Counting the levels of a spiked oscillator

In the continuum in three dimensions, H = −∇² + V(r) (ħ = 1, mass ½), with V(r) = r² + 1/r^(3/2). For E = 14, 10 and 7, limit the number N(ℓ) of levels below E with angular momentum ℓ, and the total Σ(2ℓ + 1)N(ℓ).

Limits and their constants are rounded outwards to the digits shown (lower ones down, upper ones up), before being turned into whole counts. The tables' limits and the percentages come from the printed numbers.

In t = ln r, N(ℓ) counts the levels of −d²/dt² − q below −λ², where λ = ℓ + ½ and q = r²(E − V). At E = 14, q = −√r + 14r² − r⁴, which peaks at r ≈ 2.6 and vanishes at 0.172 and 3.72. As q ≤ 47.38 ≤ 7.5², only ℓ ≤ 6 can count (Hardy). Each nodal interval needs its own share of ∫q₊^p dt, where q₊ = max(q, 0) (Bargmann for p = 1, otherwise Glaser–Martin–Grosse–Thirring):
∫q₊ dt ≈ 45.759, times 1/2, gives N ≤ 22.88/λ
∫q₊² dt ≈ 1469.5, times 3/16, gives N ≤ 275.6/λ³
∫q₊⁴ dt ≈ 2271000, times 945/8192, gives N ≤ 262000/λ⁷
Solvable wells in t, with y ∝ r^b, give both limits. Morse's c + A(2y − y²) has ⌈(√A − √(λ² − c))/|b| − ½⌉ levels. A negative count means none. Interval arithmetic proves:
(a) Aimed at ℓ = 0, y = (r/2.6)² allows q ≥ −0.65 + 46(2y − y²), so N ≥ ⌈2.891 − √(λ² + 0.65)/2⌉.
(b) Aimed at ℓ = 0, y = (r/2.7)² allows q ≤ 49(2y − y²), so N ≤ ⌈3.000 − λ/2⌉.
The table has the three integral limits that depend on λ, which are to be rounded down, and the lettered ones, which are to be rounded up. Then come the range that all the limits prove, and the true N from a validated node count.
ℓ | p=1 | p=2 | p=4 | (a) | (b) | proved | N
0 | 45.8 | 2210 | 33600000 | 2.41 | 2.75 | 3 | 3
1 | 15.3 | 81.7 | 15400 | 2.03 | 2.25 | 3 | 3
2 | 9.16 | 17.7 | 430 | 1.57 | 1.75 | 2 | 2
3 | 6.54 | 6.43 | 40.8 | 1.09 | 1.25 | 2 | 2
4 | 5.09 | 3.03 | 7.02 | 0.60 | 0.75 | 1 | 1
5 | 4.16 | 1.66 | 1.73 | 0.11 | 0.25 | 1 | 1
6 | 3.52 | 1.01 | 0.54 | −0.39 | −0.25 | 0 | 0
The total is exactly 3 + 9 + 10 + 14 + 9 + 11 = 56. For ℓ ≤ 6, Bargmann alone allows 305, and all the integrals 215. Numerically, as λ rises from ½, N drops at λ ≈ 1.73, 3.83 and 5.87. These have Σλ ≈ 11.43 and Σλ³ ≈ 263.6, which are 50% and 96% of their Lieb–Thirring limits, 22.88 and 275.6.

At E = 10, q = −√r + 10r² − r⁴, which peaks at r ≈ 2.2 and vanishes at 0.216 and 3.13. As q ≤ 23.51 ≤ 5.5², only ℓ ≤ 4 can count. The integrals are about 22.148, 356.49 and 136080, so N ≤ 11.08/λ, 66.85/λ³ and 15700/λ⁷.
(a) Aimed at ℓ = 0, y = (r/2.2)² allows q ≥ −0.94 + 24(2y − y²), so N ≥ ⌈1.949 − √(λ² + 0.94)/2⌉.
(b) Aimed at ℓ = 0, y = (r/2.3)² allows q ≤ 25(2y − y²), so N ≤ ⌈2.000 − λ/2⌉.
ℓ | p=1 | p=2 | p=4 | (a) | (b) | proved | N
0 | 22.2 | 535 | 2010000 | 1.40 | 1.75 | 2 | 2
1 | 7.39 | 19.9 | 919 | 1.05 | 1.25 | 2 | 2
2 | 4.44 | 4.28 | 25.8 | 0.60 | 0.75 | 1 | 1
3 | 3.17 | 1.56 | 2.45 | 0.13 | 0.25 | 1 | 1
4 | 2.47 | 0.74 | 0.43 | −0.36 | −0.25 | 0 | 0
The total is exactly 2 + 6 + 5 + 7 = 20.

At E = 7, q = −√r + 7r² − r⁴, which peaks at r ≈ 1.9 and vanishes at 0.275 and 2.60. As q ≤ 10.89 ≤ 3.5², only ℓ ≤ 2 can count. The integrals are about 9.7962, 74.211 and 6111.3, so N ≤ 4.899/λ, 13.92/λ³ and 705.0/λ⁷.
(a) Aimed at ℓ = 0, y = (r/1.8)² allows q ≥ −0.75 + 11(2y − y²), so N ≥ ⌈1.158 − √(λ² + 0.75)/2⌉.
(b) Aimed at ℓ = 0, y = (r/1.9)² allows q ≤ 0.04 + 11(2y − y²), so N ≤ ⌈1.159 − √(λ² − 0.04)/2⌉.
ℓ | p=1 | p=2 | p=4 | (a) | (b) | proved | N
0 | 9.80 | 112 | 90300 | 0.65 | 0.93 | 1 | 1
1 | 3.27 | 4.13 | 41.3 | 0.29 | 0.42 | 1 | 1
2 | 1.96 | 0.90 | 1.16 | −0.17 | −0.08 | 0 | 0
The total is exactly 1 + 3 = 4.